O(3) quantum rotors on the pyrochlore lattice

Each site of the infinite pyrochlore lattice (corner-sharing tetrahedra) has a unit vector n with 3 components, whose squared angular momentum L² has levels l(l + 1). A site has 6 neighbours.
H = ½ Σ L_i² − (2/3) Σ_⟨ij⟩ n_i·n_j.
Bound the ground-state energy per site, e.

Bounds are rounded outwards (lower ones down, upper ones up). Gaps come from the printed bounds.

Write the coupling as −2n·γn, where the matrix γ has 1/6 on bonds. Then −1 ≤ γ ≤ 1, and dropping L² gives e ≥ −2. Next give each bond the share |γ_ij| of its ends' kinetic energy. Its ground state is rotation invariant, and there it is |γ_ij| times the pendulum L² − 4 cos θ, with cos θ = n_i·n_j, which is tridiagonal on the zonal harmonics C_l, since cos θ C_l = ((l + 1)C_(l+1) + l C_(l−1))/(2l + 1). Its off-diagonal entries are negative, so putting any positive numbers in place of the C_l bounds it by the least ratio of a row's value to its C_l. Successive ratios C_l/C_(l−1) = 0.427, 0.218, 0.151, 1, 1, … give at least −1.709. The shares add up to ½ per site, so e ≥ −0.855.

Completing a square gives L_i² ≥ div F_i − F_i² for any tangent field F_i. For a matrix B = b(γ), let F_i be the part of (Bn)_i tangent to the sphere, and s = n_i·(Bn)_i. Then L_i² ≥ 2(B_ii − s) + s² − (Bn)_i², and s² − 2s ≥ −1. What is left of H is a quadratic form in unit vectors, which its extreme eigenvalue bounds, so
e ≥ tr b − 1/2 − ½ max(b² + 4γ),
with the trace taken per site and the maximum over −1 ≤ γ ≤ 1. Closed walks give tr γ² = 6/6² = 1/6, tr γ³ = 12/6³ = 1/18, tr γ⁴ = 78/6⁴, tr γ⁵ = 300/6⁵ and tr γ⁶ = 1512/6⁶, while tr γ = 0.
b = 1.74 − 1.15γ has tr b = 1.74 and b² + 4γ = 3.0276 − 0.002γ + 1.3225γ² ≤ 4.353, so e ≥ −0.937.
b = 2 − 1.14γ − 0.63γ² has tr b = 1.895 and b² + 4γ = 4 − 0.56γ − 1.2204γ² + 1.4364γ³ + 0.3969γ⁴ ≤ 4.054, so e ≥ −0.632.
b = 2.01 − 1.02γ − 0.49γ² − 0.29γ³ has tr b ≈ 1.91222 and b² + 4γ = 4.0401 − 0.1004γ − 0.9294γ² − 0.1662γ³ + 0.8317γ⁴ + 0.2842γ⁵ + 0.0841γ⁶ ≤ 4.045, so e ≥ −0.611.
The spherical model's b = √(4 − 4γ) has tr b ≥ 1.9399 by Gauss quadrature, so e ≥ −0.561, which is the spin-wave energy less 1/2.

From above, independent rotors with |ψ|² = exp(κ cos θ) have ⟨cos θ⟩ = m(κ) = coth κ − 1/κ and energy ¼κm − 2m². At κ = 3.3, m = 0.6997 and e ≤ −0.401. The bound from a Jastrow state, |ψ|² = exp(−0.68 × potential energy), is only −0.141. If |ψ|² is the distribution of the directions of correlated Gaussian vectors, the bound is only −0.266.

The table collects the lower bounds, by the degree of b. Gaps to −0.401 are relative to the best trial state's |e|, 0.401.
method | e ≥ | gap | seconds
single bonds | −0.855 | 113% | –
degree 1 | −0.937 | 134% | 0.003
degree 2 | −0.632 | 58% | 0.004
degree 3 | −0.611 | 52% | 0.006
degree 5 | −0.571 | 42% | 0.01
degree 8 | −0.562 | 40% | 0.06
square root | −0.561 | 40% | 0.06
So −0.561 ≤ e ≤ −0.401. Second-order perturbation theory gives −(3 × 4/9)/6 ≈ −0.222, above a trial state. Spin waves give −2 + 1.940 ≈ −0.06, above a trial state.

With the coupling scaled, and the better lower bound's gap relative to the size of the upper bound:
factor | e ≥ (bonds) | e ≥ (square root) | e ≤ | state | gap
1/8 | −0.02055 | −0.00567 | −0.00341 | Jastrow | 66%
1/4 | −0.0791 | −0.0247 | −0.0130 | Jastrow | 90%
1/2 | −0.280 | −0.129 | −0.048 | Gaussian | 169%
2 | −2.262 | −1.757 | −1.560 | product | 13%
4 | −5.433 | −4.621 | −4.383 | product | 5.4%
16 | −26.63 | −24.75 | −24.37 | product | 1.6%